Dicke model of 2 + 50 qubits with a diamagnetic term

Qubits with Pauli matrices X, Y, Z form groups of N = 2 and 50, and Σₛ sums over group s. They couple to an untruncated mode through q = a + a† and yₛ = ΣₛXᵢ/√Nₛ. In units of a's quantum,
H = a†a + 0.125Σ₁Zᵢ + Σ₂Zᵢ + 0.25q² + 0.6qy₁ + 0.4qy₂.
Enclose the ground energy E over all spin sectors, and ⟨q²⟩.

Bounds are rounded outwards (lower ones down, upper ones up), and product states' energies are rounded up. Gaps come from the printed numbers.

With |A|² = A†A, a†a = |a − a†|²/4 + q²/4 − 1/2, so the commuting coordinates x = (q, y₁, y₂) have the potential xᵀKx/4, with K = [2, 1.2, 0.8; 1.2, 0, 0; 0.8, 0, 0]. The qubits' splittings are Δ = 0.25, 2. If each group were an oscillator (Holstein–Primakoff), the squared frequencies would be the eigenvalues of diag(1, 0.25, 2)(K + diag(0, 0.25, 2)), so z³ − 6.0625z² + 6.735z + 1.02 = 0 and z ≈ −0.135, 1.67, 4.52. A negative root means that ⟨X⟩ = 0 is unstable at large N, so there is no estimate. A product state with ⟨X⟩ = 0.956, 0.055, and each mode in its best Gaussian state, gives E ≤ −50.2578. Ritz's method on 1488 permutation-symmetric states about ⟨X⟩ = 0 gives E ≤ −50.3449, a gain of C ≈ 0.0871.

From below, subtract |A|²/4 for one operator A on each mode and each qubit, as if the ground state were a Gaussian in x.
For a: A = (a − a†) + 1.353q + 0.871y₁ + 0.242y₂. Its commutator leaves (1.353 − 1)/2 = 0.1765.
For a qubit of group 1: A = −icY + 0.938(X − y₁/√2) + (0.223q + 0.311y₁ − 0.026y₂)/√2. Its own X has the weight 0.938 + (0.311 − 0.938)/2 = 0.6245, so c = 0.25/0.6245 ≈ 0.40032 makes the commutator supply 0.125Z. In the sum over the group, Σ(X − y/√N)² = N − y² and its cross terms cancel, so the group costs 2(c² + 0.938²)/4 ≤ 0.5201.
For a qubit of group 2: A = −icY + 1.416(X − y₂/√50) + (0.342q − 0.145y₁ + 1.394y₂)/√50. Its own X has the weight 1.416 + (1.394 − 1.416)/50 = 1.41556, so c = 2/1.41556 ≈ 1.412868, and the cost is 50(c² + 1.416²)/4 ≤ 50.0157.
Let W's rows be the linear forms in x that end each A. What is left of K is
K + diag(0, 0.938², 1.416²) − WᵀW = [0.002698, 0.001774, 0.001624; 0.001774, 0.003457, −0.000566; 0.001624, −0.000566, 0.00258].
That is positive semidefinite, with the nonzero pivots 0.0027, 0.0023, 4.4e-4, so E ≥ 0.1765 − 0.5201 − 50.0157 = −50.3593.

With more digits, and with parts of W left out:
restriction | lower bound | gap/C | time
no x in the mode's A (adiabatic) | −50.965 | 7.1 | 10 ms
W diagonal | −51.275 | 11 | 10 ms
no q in the qubits' A | −50.418 | 0.84 | 10 ms
no y in the mode's A | −50.774 | 4.9 | 20 ms
no restriction | −50.3575 | 0.14 | 20 ms

Re-optimized squares give H + 0.05q² ≥ −50.2836 and H − 0.05q² ≥ −50.4454. Subtracting E ≤ −50.3449 and dividing shows 1.226 ≤ ⟨q²⟩ ≤ 2.01 in the ground state, where a's vacuum has 1.

With one thing changed, and C taken afresh in each row:
change | product state's ⟨X⟩ | its energy | oscillator estimate | E | gap/C
mode–qubit couplings × 0.25 | 0, 0 | −50.042893 | −50.055164 | [−50.054886, −50.054871] | 0.0013
× 0.5 | 0, 0 | −50.04289 | −50.10601 | [−50.09572, −50.09534] | 0.0072
× 0.75 | 0.827, 0.025 | −50.0856 | unstable | [−50.1841, −50.1806] | 0.037
× 1.5 | 0.995, 0.164 | −51.066 | unstable | [−51.180, −51.154] | 0.30
× 2 | 0.999, 0.417 | −53.467 | unstable | [−53.628, −53.593] | 0.28
each N × 4 | 0.956, 0.055 | −201.652 | unstable | [−201.730, −201.700] | 0.63
each N × 20 | 0.956, 0.055 | −1009.092 | unstable | [−1009.164, −1009.138] | 0.57